Sobolev-type inequalities for a sextic-plus-octic potential on the line

(a) A particle on the line has H = −d²/dx² + V with V = x⁸/2 + x⁶/2 (ħ²/2m = 1). E₀ is its lowest energy among odd states. Bound E₀ from below by integrals over the classically allowed region.
(b) As in (a), with V = 4x⁸ + x⁶/2.

Bounds are rounded outwards (lower ones down, upper ones up), and integrals are rounded up. Gaps and percentages come from the rounded numbers as printed.

(a) Writing ψ = xf(|x|) makes f a radial function in 3 dimensions, with ∇²f = f″ + 2f′/x and weight x². Below, x stands for |x|.

On the line, a well −v binds with energy at most κ², where κ^(2p − 1) = Cₚ∫vᵖ, C₁ = 1/2, C₂ = 3/16 and C₃ = 5/36 (Keller's sharp form of Sobolev's inequality). In the variable ln x, H ≥ μ says that the well x²(μ − V) binds with κ ≤ 1/2. V increases, so for μ = V(R) it is enough that Cₚ∫x^(2p − 1)(μ − V)ᵖ dx over (0, R) is at most (1/2)^(2p − 1).

With x = Rs, μ − V = a(1 − s⁸) + b(1 − s⁶), where a = R⁸/2 and b = R⁶/2. Let Iₚ = ∫x^(2p − 1)(μ − V)ᵖ over (0, R).

I₁ = R²(2a/5 + 3b/8) = R¹⁰/5 + 3R⁸/16. At R = 1.1, with each term rounded up, that is at most 0.5188 + 0.402 = 0.9208, within the allowed 1, so E₀ ≥ (1/2)·1.1⁸ + (1/2)·1.1⁶ > 1.95.

I₂ = R⁴(2a²/15 + 11ab/45 + 9b²/80) = R²⁰/30 + 11R¹⁸/180 + 9R¹⁶/320. At R = 1.09, with each term rounded up, that is at most 0.1869 + 0.2883 + 0.1117 = 0.5869, within the allowed 2/3, so E₀ ≥ (1/2)·1.09⁸ + (1/2)·1.09⁶ > 1.83.

I₃ = R⁶(64a³/1155 + 58a²b/385 + 187ab²/1365 + b³/24) = 8R³⁰/1155 + 29R²⁸/1540 + 187R²⁶/10920 + R²⁴/192. At R = 1.05, with each term rounded up, that is at most 0.03 + 0.0739 + 0.0609 + 0.0168 = 0.1816, within the allowed 9/40, so E₀ ≥ (1/2)·1.05⁸ + (1/2)·1.05⁶ > 1.40.

Upper bound. The mean energy of any trial state is at least E₀. The state f = e^(−ax²/2) has ⟨xⁿ⁺²⟩/⟨xⁿ⟩ = (n + 3)/(2a), and kinetic energy 3a/2. So ⟨H⟩ = 3a/2 + 945/(32a⁴) + 105/(16a³), which has a minimum near a = 2.57, and a = 5/2 gives E₀ ≤ 15/4 + 189/250 + 21/50 = 2463/500 < 4.93.

A more flexible state does better. Take f = (1 + 3x²/2)φ with φ = e^(−15x²/8), so that f′/φ = −45x³/8 − 3x/4. Averaging over the normalized φ², ⟨xⁿ⁺²⟩/⟨xⁿ⟩ = 2(n + 3)/15, so ⟨x²⟩ = 2/5, ⟨x⁴⟩ = 4/15, ⟨x⁶⟩ = 56/225, ⟨x⁸⟩ = 112/375, ⟨x¹⁰⟩ = 2464/5625 and ⟨x¹²⟩ = 64064/84375. Then
  norm = ⟨9x⁴/4 + 3x² + 1⟩ = 3/5 + 6/5 + 1 = 14/5
  kinetic = ⟨2025x⁶/64 + 135x⁴/16 + 9x²/16⟩ = 63/8 + 9/4 + 9/40 = 207/20
  potential = ⟨9x¹²/8 + 21x¹⁰/8 + 2x⁸ + x⁶/2⟩ = 8008/9375 + 2156/1875 + 224/375 + 28/225 = 76664/28125
and E₀ ≤ (207/20 + 76664/28125)/(14/5) < 4.67.

So 1.95 ≤ E₀ ≤ 4.67, a gap of 59% of the height above the bottom of the well. Numerically (uncertified) E₀ ≈ 4.597. On the same scale the lower bounds 1.95, 1.83 and 1.40 miss it by 58%, 60% and 70%, and the upper bounds 4.93 and 4.67 by 7.2% and 1.6%.

(b) With x = Rs, μ − V = a(1 − s⁸) + b(1 − s⁶), where a = 4R⁸ and b = R⁶/2.

I₁ = R²(2a/5 + 3b/8) = 8R¹⁰/5 + 3R⁸/16. At R = 0.94, with each term rounded up, that is at most 0.8618 + 0.1143 = 0.9761, within the allowed 1, so E₀ ≥ 4·0.94⁸ + (1/2)·0.94⁶ > 2.78.

I₂ = R⁴(2a²/15 + 11ab/45 + 9b²/80) = 32R²⁰/15 + 22R¹⁸/45 + 9R¹⁶/320. At R = 0.93, with each term rounded up, that is at most 0.4998 + 0.1325 + 0.0089 = 0.6412, within the allowed 2/3, so E₀ ≥ 4·0.93⁸ + (1/2)·0.93⁶ > 2.56.

I₃ = R⁶(64a³/1155 + 58a²b/385 + 187ab²/1365 + b³/24) = 4096R³⁰/1155 + 464R²⁸/385 + 187R²⁶/1365 + R²⁴/192. At R = 0.9, with each term rounded up, that is at most 0.1504 + 0.0631 + 0.0089 + 0.0005 = 0.2229, within the allowed 9/40, so E₀ ≥ 4·0.9⁸ + (1/2)·0.9⁶ > 1.98.

Upper bound. The state f = e^(−ax²/2) has ⟨xⁿ⁺²⟩/⟨xⁿ⟩ = (n + 3)/(2a), and kinetic energy 3a/2. So ⟨H⟩ = 3a/2 + 945/(4a⁴) + 105/(16a³), which has a minimum near a = 3.68, and a = 4 gives E₀ ≤ 6 + 945/1024 + 105/1024 = 3597/512 < 7.03.

A more flexible state does better. Take f = (1 + 2x²)φ with φ = e^(−5x²/2), so that f′/φ = −10x³ − x. Averaging over the normalized φ², ⟨xⁿ⁺²⟩/⟨xⁿ⟩ = (n + 3)/10, so ⟨x²⟩ = 3/10, ⟨x⁴⟩ = 3/20, ⟨x⁶⟩ = 21/200, ⟨x⁸⟩ = 189/2000, ⟨x¹⁰⟩ = 2079/20000 and ⟨x¹²⟩ = 27027/200000. Then
  norm = ⟨4x⁴ + 4x² + 1⟩ = 3/5 + 6/5 + 1 = 14/5
  kinetic = ⟨100x⁶ + 20x⁴ + x²⟩ = 21/2 + 3 + 3/10 = 69/5
  potential = ⟨16x¹² + 18x¹⁰ + 6x⁸ + x⁶/2⟩ = 27027/12500 + 18711/10000 + 567/1000 + 21/400 = 116319/25000
and E₀ ≤ (69/5 + 116319/25000)/(14/5) < 6.60.

So 2.78 ≤ E₀ ≤ 6.60, a gap of 59% of the height above the bottom of the well. Numerically (uncertified) E₀ ≈ 6.421. On the same scale the lower bounds 2.78, 2.56 and 1.98 miss it by 57%, 60% and 69%, and the upper bounds 7.03 and 6.60 by 9.5% and 2.8%.